Deep tunnelling of CD₃ in 1,1-dibromopropane

The CD₃ group of 1,1-dibromopropane (SMILES CCC(Br)Br), with the dihedral H–C–C–C near 55°, turns about its C–C bond. In cm⁻¹, on 2π-periodic functions,

H = −2.71 d²/dφ² + V, V = 985(1 − cos 3φ)/2 − 2(1 − cos 6φ)/2.

V was fitted to MP2/def2-TZVP energies along a relaxed scan, and F = 2.71 comes from the reduced moment of inertia; the rounded numbers define H.

The ground state, of energy E₀, has period 2π/3. The lowest level whose state gains a phase exp(2πi/3) over that angle lies higher by δ. Bound δ without subtracting two energies. All claims are about this model, not about experiment.

Bounds on E₀, δ and the integrals M and R are rounded outwards (lower ones down, upper ones up), but the tabulated q± and ψ± to the nearest. Ratios, percentages and bounds on δ come from the printed numbers.

Put θ = 3φ, let ψ be the ground state, and write M = ∫ψ² dθ and R = ∫ψ⁻² dθ over one period. Write the other state as fψ, with f(θ + 2π) = exp(2πi/3)f(θ). Then δ = min 24.39∫ψ²|f′|²/∫ψ²|f|². Over any period f changes by √3|f|, so by Cauchy–Schwarz 3|f|² ≤ R∫ψ²|f′|², and δ ≥ 73.17/(MR). Since 4·2 < 985, V rises all the way from θ = 0 to π, and ψ falls. Now try f = 1 + (exp(2πi/3) − 1)t, with t(θ) = R⁻¹∫₀^θ ψ⁻². It has |f|² = 1 − 3t(1 − t), and ψ²t ≤ θ/R up to π, so ∫ψ²|f|² ≥ M − 3π²/R and δ ≤ 73.17/(MR − 3π²).

A rough E₀ is enough. With c = cos θ, exp(3.04c) has local energy 265.0974 − 418.3544c + 227.4026c² ≥ 72.6, which is Barta's lower bound. The state cos^12(θ/2) has ⟨c⟩ = 12/13 and energy 24.39·12²/92 + 985/26 − 2·25/(13·14) ≈ 38.18 + 37.88 − 0.27. So 72.6 ≤ E₀ ≤ 75.8.

Start at the barrier top with ψ = 1, ψ′ = 0, and follow ψ″ = qψ, q = (V − E₀)/24.39, into the well. By Sturm's comparison a larger q makes ψ larger. On 6 steps of 30°, use q₊ = (max V − 72.6)/24.39 or q₋ = (min V − 75.8)/24.39, with values of ψ± at each step's end:

θ | V | q₋ | q₊ | ψ₋ | ψ₊
180° to 150° | 985.0 to 918.5 | 34.55 | 37.41 | 10.9 | 12.3
150° to 120° | 918.5 to 737.3 | 27.12 | 34.68 | 177 | 274
120° to 90° | 737.3 to 490.5 | 17.00 | 27.25 | 1730 | 4480
90° to 60° | 490.5 to 244.8 | 6.927 | 17.13 | 8690 | 44200
60° to 30° | 244.8 to 65.5 | −0.4230 | 7.058 | 20300 | 224000
30° to 0° | 65.5 to 0.0 | −3.108 | −0.2918 | held | 532000

The first entries are cosh(5.878π/6) and cosh(6.116π/6). ψ₋ is held constant from the step on which it would turn down, since the true ψ keeps rising. Integrating exactly, M ≤ 2∫ψ₊² ≤ 1.78×10¹¹ and R ≤ 2∫ψ₋⁻² ≤ 0.341, which already proves δ ≥ 1.20×10⁻⁹ cm⁻¹. The table refines the steps, and its starred rows use 75.662 ≤ E₀ ≤ 75.664, from 13 plane waves and a Schur complement.

steps | M | R | δ | upper/lower | time
6 | [6.92×10⁸, 1.78×10¹¹] | [0.327, 0.341] | [1.20×10⁻⁹, 3.24×10⁻⁷] | 270 | <1 ms
20 | [5.78×10⁹, 3.19×10¹⁰] | [0.3272, 0.3294] | [6.96×10⁻⁹, 3.87×10⁻⁸] | 5.6 | 2 ms
100 | [1.11×10¹⁰, 1.70×10¹⁰] | [0.32749, 0.32832] | [1.31×10⁻⁸, 2.02×10⁻⁸] | 1.54 | 8 ms
500 | [1.27×10¹⁰, 1.50×10¹⁰] | [0.32757, 0.32821] | [1.48×10⁻⁸, 1.76×10⁻⁸] | 1.19 | 40 ms
2500 | [1.30×10¹⁰, 1.46×10¹⁰] | [0.32759, 0.32819] | [1.52×10⁻⁸, 1.72×10⁻⁸] | 1.13 | 200 ms
2500* | [1.311×10¹⁰, 1.329×10¹⁰] | [0.3281493, 0.3281591] | [1.677×10⁻⁸, 1.701×10⁻⁸] | 1.014 | 200 ms
20000* | [1.3188×10¹⁰, 1.3211×10¹⁰] | [0.3281534, 0.3281550] | [1.6877×10⁻⁸, 1.6908×10⁻⁸] | 1.0018 | 1.4 s

At 2500 steps the rough E₀ accounts for 89% of ln(upper/lower). In the end E₀ is known to 0.002 cm⁻¹ and δ to 3.1×10⁻¹¹, or 0.18% of itself; subtraction would need both levels to 13 digits (uncertified, it gives 1.6893×10⁻⁸). Half a tunnelling period of the CD₃ group in 1,1-dibromopropane is about 0.00099 s. Mathieu's deep-well formula 146.34·√(2/π)·s^(3/4)·exp(−4√s), with s = 985/24.39 ≈ 40.3854 and the term −2(1 − cos 6φ)/2 ignored, gives 1.71×10⁻⁸, or 1.01 times the lower bound.

Gaps and ratios use the printed bounds unless stated. Intermediate decimals and uncertified values are each rounded from full precision. The final bounds are the row with 20000 steps, and the worked staircase is the first row.